Exactly solvable pieces for the spin-1 Heisenberg model on the J₁–J₂ pyrochlore lattice, J = (1, 1)

Spins 1 sit on the infinite J₁–J₂ pyrochlore lattice. Its 3D cell has four sites (A1 to A4), and A2(0,0,1) is A2 shifted by (0,0,1) cells. Each cell's 36 bonds form two symmetry classes:
class 1, J₁ = 1: A1–A2, A1–A2(0,0,1), A1–A3, A1–A3(1,0,0), A1–A4, A1–A4(0,1,0), A2–A3(1,0,0), A2–A3(0,0,−1), A2–A4(0,1,0), A2–A4(0,0,−1), A3–A4, A3–A4(−1,1,0) (first neighbours, making a connected net)
class 2, J₂ = 1: A1–A2(−1,0,0), A1–A2(0,−1,0), A1–A2(1,0,1), A1–A2(0,1,1), A1–A3(0,1,0), A1–A3(0,0,−1), A1–A3(1,−1,0), A1–A3(1,0,1), A1–A4(1,0,0), A1–A4(0,0,−1), A1–A4(−1,1,0), A1–A4(0,1,1), A2–A3, A2–A3(0,1,0), A2–A3(1,0,−1), A2–A3(1,−1,−1), A2–A4, A2–A4(1,0,0), A2–A4(0,1,−1), A2–A4(−1,1,−1), A3–A4(−1,0,0), A3–A4(0,1,0), A3–A4(−1,0,−1), A3–A4(0,1,1) (second neighbours, making a connected net)
H = Σ J Sᵢ·Sⱼ counts each bond once, with ħ = 1. Bound the ground-state energy per site, e.

Decimal bounds are rounded outwards (lower ones down, upper ones up). Gaps and percentages come from the printed numbers.

Let cₖ be the mean of ⟨S·S⟩ over class k. The classes have 3 and 6 bonds per site, so e = 3c₁ + 6c₂. An operator inequality on a small piece, averaged over its symmetry copies, constrains c₁ and c₂ in any state. Minimizing e under such constraints gives a lower bound. A piece's sites are numbered as listed, and a sum of spins shares its letter with its quantum number.

Single bonds allow −2 ≤ c₁, c₂ ≤ 1, so e ≥ −18, with the optimum c = (−2, −2).

Stars.
(a) On the 18-arm star {A1, A2, A3, A4, A2(−1,0,0), A2(0,−1,0), A2(0,0,1), A3(1,0,0), A3(0,1,0), A3(0,0,−1), A4(1,0,0), A4(0,1,0), A4(0,0,−1), A2(1,0,1), A2(0,1,1), A3(1,−1,0), A3(1,0,1), A4(−1,1,0), A4(0,1,1)}, K = S₂+…+S₁₉ and T = S₁+K give S₁·K = (1/2)T(T+1) − (1/2)K(K+1) − 1, with minimum −19 at (K, T) = (18, 17) (next −18 at (17, 16), then −17 at (16, 15)). Its six class-1 and twelve class-2 bonds give 6c₁ + 12c₂ ≥ −19, which the last optimum's −36 violates.
By (a), e = (1/2)(6c₁ + 12c₂) ≥ −19/2, now at c = (−1, −13/12).

Simplices.
(b) On the triangle {A1, A2(−1,0,0), A3(0,0,−1)}, T = S₁+S₂+S₃ gives S₁·S₂ + S₁·S₃ + S₂·S₃ = (1/2)T(T+1) − 3, with minimum −3 at T = 0 (next −2 at 1, then 0 at 2). Its three bonds of class 2 give 3c₂ ≥ −3, which the last optimum's −13/4 violates.
(c) On the tetrahedron {A1, A2, A3, A4}, T = S₁+S₂+S₃+S₄ gives S₁·S₂ + S₁·S₃ + S₁·S₄ + S₂·S₃ + S₂·S₄ + S₃·S₄ = (1/2)T(T+1) − 4, with minimum −4 at T = 0 (next −3 at 1, then −1 at 2). Its bonds 1–2, 1–3, 1–4, 3–4 (class 1) and 2–3, 2–4 (class 2) give 4c₁ + 2c₂ ≥ −4, which the last optimum's −37/6 violates.
By (b) and (c), e = (3/2)(3c₂) + (3/4)(4c₁ + 2c₂) ≥ −9/2 − 3 = −15/2, now at c = (−1/2, −1).

Complete multipartite pieces gain nothing, as c = (−1/2, −1) still satisfies all 14 inequalities kept for these pieces, which aren't listed here.

Pieces with weighted inner bonds.
(d) On the 5-site piece {A1, A2(−1,0,0), A4, A3(0,0,−1), A4(−1,1,0)}, K = S₁+S₂, L = S₃+S₄+S₅ and T = K+L give K·L + 2S₁·S₂ = (1/2)T(T+1) − (1/2)L(L+1) + (1/2)K(K+1) − 4, with minimum −6 at (K, L, T) = (1, 3, 2) and (2, 3, 1) (next −5 at (1, 2, 1)). Its bonds 1–3, 2–5 (class 1) and 1–2, 1–4, 1–5, 2–3, 2–4 (class 2), counted with their weights, give 2c₁ + 6c₂ ≥ −6, which the last optimum's −7 violates.
(e) On the 6-site piece {A1, A2(−1,0,0), A3(0,0,−1), A3, A4, A4(−1,1,0)}, K = S₁+S₂, L = S₅+S₆, M = S₄+L, N = S₃+M and T = K+N give 6K·N + 2S₄·L + 15S₁·S₂ = 3T(T+1) − 3N(N+1) + M(M+1) − L(L+1) + (9/2)K(K+1) − 32, with minimum −41 at (K, L, M, N, T) = (1, 2, 2, 3, 2), (1, 2, 3, 4, 3) and (2, 2, 3, 4, 2) (next −39 at (1, 2, 1, 2, 1)). Its six class-1 and five class-2 bonds, counted with their weights, give 28c₁ + 39c₂ ≥ −41, which the last optimum's −53 violates.
By (d) and (e), e = (17/30)(2c₁ + 6c₂) + (1/15)(28c₁ + 39c₂) ≥ −17/5 − 41/15 = −92/15, now at c = (−2/15, −43/45).

Trial states give upper bounds.
Point the spins in a plane, with A1 at 0°, A2 at 0°, A3 at 135°, A4 at 135°, and turn them by 90°, 90° and 0° per cell along the three axes. Then c₁ = (1/3)cos 0° + (2/3)cos 135° and c₂ = (1/3)cos 90° + (2/3)cos 135°, so e ≤ −3.2426.
Put A3 and A4 down and A1 and A2 up in every cell. Then 8 of 12 and 16 of 24 bonds are antiparallel, so c = (−1/3, −1/3) and e ≤ −3.
On each antiparallel bond, with i up and j down, now apply exp(−2iθ SˣᵢSʸⱼ), and write s = sin θ, u = cos θ. These gates commute, and a partner of spin S shortens a site's mean spin by u^(2S). Summing 2S over a site's partners gives m = 24. With g = uᵐ⁻¹, a gated bond's ⟨S·S⟩ is multiplied by gᵢgⱼ + s(gᵢ + gⱼ), and any other's by u^(2S) for each partner that its ends don't share:
  c₁ = (1/3)u¹⁶ − (2/3)u⁴⁶ − (4/3)su²³
  c₂ = (1/3)u³² − (2/3)u⁴⁶ − (4/3)su²³
At s = 0.06, c ≈ (−0.3665, −0.3757) and e ≤ −3.3537.

Each row keeps the pieces above it, except in the last column. Gaps run from the exact fractions above to the −3.3537 of the gated state, relative to its magnitude.
pieces added | inequalities kept for these pieces (the strongest for each left side) | e ≥ | gap | e ≥ from these and single bonds
single bonds | 4 | −18.0000 | 437% | −18.0000
stars | 4 | −9.5000 | 183% | −9.5000
simplices | 4 | −7.5000 | 124% | −7.5000
complete multipartite pieces | 14 | −7.5000 | 124% | −10.5000
pieces with weighted inner bonds | 323 | −6.1334 | 83% | −6.1334
The last column also rests on:
  4c₁ + 8c₂ ≥ −14, from equal weights on the complete bipartite graph of 2 + 6 sites {A1, A2, A3, A4, A3(0,1,0), A3(0,0,−1), A4(1,0,0), A4(0,0,−1)}
  for complete multipartite pieces, e = (3/4)(4c₁ + 8c₂) ≥ −21/2
Of the inequalities kept in all rows together, 339 aren't printed above, as no bound in the table needs them.

So −6.1334 ≤ e ≤ −3.3537. The gated state leaves slack 3.0128 in (d) and 16.0857 in (e). Multiplied by 17/30 and 1/15, that is 61% and 39% of the gap of 2.7797. With e ≤ −3.3537, single bonds and the lettered inequalities force −0.961 ≤ c₁ ≤ 0.883; −1.000 ≤ c₂ ≤ −0.078.

Varying J₂ alone also uses:
  9c₁ + 6c₂ ≥ −8, from weights 2 (4–5, 4–6, 5–6) and 1 (1–4, 1–5, 1–6, 2–4, 2–5, 2–6, 3–4, 3–5, 3–6) on the 6-site piece {A4, A4(1,0,0), A4(0,0,−1), A1, A2, A3(1,0,0)}
  20c₁ + 25c₂ ≥ −27, from weights 9 (1–2), 4 (1–3, 1–4, 1–5, 1–6, 2–3, 2–4, 2–5, 2–6) and 2 (4–5, 4–6) on the 6-site piece {A1, A2(−1,0,0), A3(0,0,−1), A3, A4, A4(−1,1,0)}
  18c₁ ≥ −10, from weights 2 (1–2, 1–3, 1–4, 1–5, 1–6, 1–7) and 1 (2–3, 2–4, 3–4, 5–6, 5–7, 6–7) on the 7-site piece {A1, A2, A3(1,0,0), A4(0,1,0), A3, A4, A2(0,0,1)}
  18c₁ + 6c₂ ≥ −12, from weights 2 (1–2, 1–3, 1–4, 1–5, 1–6, 1–7) and 1 (2–4, 2–5, 2–6, 2–7, 3–4, 3–5, 3–6, 3–7, 4–6, 4–7, 5–6, 5–7) on the 7-site piece {A1, A2, A2(0,0,1), A3, A3(1,0,0), A4, A4(0,1,0)}
  24c₁ + 6c₂ ≥ −15, from weights 3 (1–2, 1–3, 1–4, 1–5, 1–6, 1–7) and 1 (2–4, 2–5, 2–6, 2–7, 3–4, 3–5, 3–6, 3–7, 4–6, 4–7, 5–6, 5–7) on the 7-site piece {A1, A2, A2(0,0,1), A3, A3(1,0,0), A4, A4(0,1,0)}
The bound is then a broken line:
J₂ | optimal c | e ≥
0 to 1/8 | (−5/9, −5/18) | −5/3 − (5/3)J₂
1/8 to 1/6 | (−1/2, −1/2) | −3/2 − 3J₂
1/6 to 1/3 | (−4/9, −2/3) | −4/3 − 4J₂
1/3 to 5/8 | (−38/105, −83/105) | −38/35 − (166/35)J₂
5/8 to 39/56 | (−7/20, −4/5) | −21/20 − (24/5)J₂
39/56 to 3/2 | (−2/15, −43/45) | −2/5 − (86/15)J₂
3/2 to 2 | (0, −1) | −6J₂